Cutting the anion of m-terphenyl into fragments: lower bounds in the Hubbard model

The neutral parent is C₁₈H₁₄, with the SMILES c1ccc(-c2cccc(-c3ccccc3)c2)cc1. Its 18 carbons, numbered in that order, have one π orbital each, and the 20 bonds are 1–2–…–15, 17–18, 1–18, 4–17, 5–16, 9–16 and 10–15. The Hamiltonian is H = −Σ tᵢⱼhᵢⱼ + U Σ nᵢ↑nᵢ↓, where hᵢⱼ = Σσ (c†ᵢσ cⱼσ + h.c.) hops along a bond. The hopping tᵢⱼ is 0.9 on 4–5 and 9–10, and 1 on the other bonds, with U = 3.

We bound E₀, the lowest energy of this finite lattice model with 19 π electrons, using interacting pieces of at most six atoms.

Bounds are rounded outwards (lower ones down, upper ones up, after a tiny safety margin that can shift even round values), unless marked “about”. Gaps and percentages come from the printed numbers.

From above, the best determinant found gives −9.349 and a matrix-product state of bond dimension 200 gives E₀ ≤ −11.514, with a hopping energy of −21.4. For a lower bound, put xᵢ = nᵢ − 1 and qᵢ = xᵢ²/2. Since Σxᵢ = 1, the on-site terms equal 3Σqᵢ + 1.5, and any multiple μ(Σxᵢ − 1) can be subtracted. If H is cut into pieces, E₀ is at least the sum of their lowest eigenvalues, each taken over all electron numbers N and spins S (Anderson's bound).

Start with the bonds. Each term is shared equally among those of the 20 pieces that contain it. Here μ = 2.4, which leaves a constant of 3.9. Like pieces share a row.

piece | how many | N, S | energy ≥
−h₁₂ + 1.5(q₁ + q₂) − 1.2(x₁ + x₂) | 10 | 3, 1/2 | −1.451
−h₃₄ + 1.5q₃ + q₄ − 1.2x₃ − 0.8x₄ | 8 | 2, 0 | −1.492
−0.9h₄₅ + q₄ + q₅ − 0.8(x₄ + x₅) | 2 | 2, 0 | −1.369

So E₀ ≥ 3.9 − 10×1.451 − 8×1.492 − 2×1.369 = −25.284. The pieces' ground states disagree: ⟨q₃⟩ is 0.181 in {3, 4} but 0.250 in {2, 3} (the symmetry-averaged trial state has 0.149). Moving a little of a term to the piece where it contributes the higher energy raises the sum.

The next table tunes the shares, then adds a free-electron piece that spans the whole graph (its minimum is −Σ|one-electron levels|), and then lets overlapping pieces trade terms Sᵢ·Sⱼ, xᵢxⱼ and longer hops that cancel in the sum. Each entry has its own tuned μ. A linking piece is a bond that those rings miss, with its neighbours if that makes at most six.

pieces | how many | atoms in each | equal | tuned | free piece | trades | gap/hopping energy | seconds
bonds | 20 | 2 | −24.74 | −24.60 | −18.10 | −18.10 | 31% | 2.1
stars (an atom and its neighbours) | 18 | 3–4 | −15.44 | −14.29 | −14.29 | −13.98 | 12% | 4.0
connected triples | 26 | 3 | −16.74 | −15.80 | −15.11 | −14.66 | 15% | 5.0
hexagons with linking pieces | 5 | 6 | −13.09 | −12.47 | −12.47 | −12.28 | 3.6% | 21
connected sets of four | 38 | 4 | −16.66 | −13.72 | −13.72 | −13.19 | 7.8% | 13
bonds with all their neighbours | 20 | 4–6 | −15.33 | −13.53 | −13.53 | −12.86 | 6.3% | 24

For the hexagons with linking pieces, the three steps remove 39%, 0% and 12% of the equal shares' gap. Without the free piece, the tuned bonds do worse than simply dropping U, which gives about −23.94.

Here is a whole certificate on the hexagons with linking pieces, with the shares from the column “tuned” rounded. Here μ = 0.9, which leaves a constant of 2.4. Copies are images under the symmetries of H. A piece's slack is its mean in the symmetry-averaged trial state less its bound.

piece | copies | N, S | energy ≥ | slack
−(h₁₂ + h₁,₁₈ + h₂₃ + h₁₇,₁₈) − 0.65(h₃₄ + h₄,₁₇) + 3(q₁ + q₂ + q₁₈) + 2.8(q₃ + q₁₇) + 1.1q₄ − 0.9(x₁ + x₂ + x₁₈) − 0.85(x₃ + x₁₇) − 0.65x₄ | 2 | 6, 0 | −3.966 | 0.080
−0.35(h₃₄ + h₄,₁₇) − 0.9h₄₅ − 0.45h₅₆ − 0.6h₅,₁₆ + 0.2(q₃ + q₁₇) + 1.9q₄ + 2.25q₅ + 0.3q₆ + 0.7q₁₆ − 0.05(x₃ + x₁₇) − 0.25x₄ − 0.45x₅ − 0.1x₆ − 0.15x₁₆ | 2 | 6, 0 | −1.996 | 0.335
−0.55(h₅₆ + h₈₉) − 0.4(h₅,₁₆ + h₉,₁₆) − (h₆₇ + h₇₈) + 0.75(q₅ + q₉) + 2.7(q₆ + q₈) + 3q₇ + 1.6q₁₆ − 0.45(x₅ + x₉) − 0.8(x₆ + x₈) − 0.9x₇ − 0.6x₁₆ | 1 | 6, 0 | −2.958 | 0.138

So E₀ ≥ 2.4 − 2×3.966 − 2×1.996 − 2.958 = −12.482. The slacks of all copies add up to 0.968, which is this certificate's gap, and 69% of that lies in the piece on {3, 4, 5, 6, 16, 17} and its image. The best entry in the table of all the cuts gives −12.28 ≤ E₀ ≤ −11.514.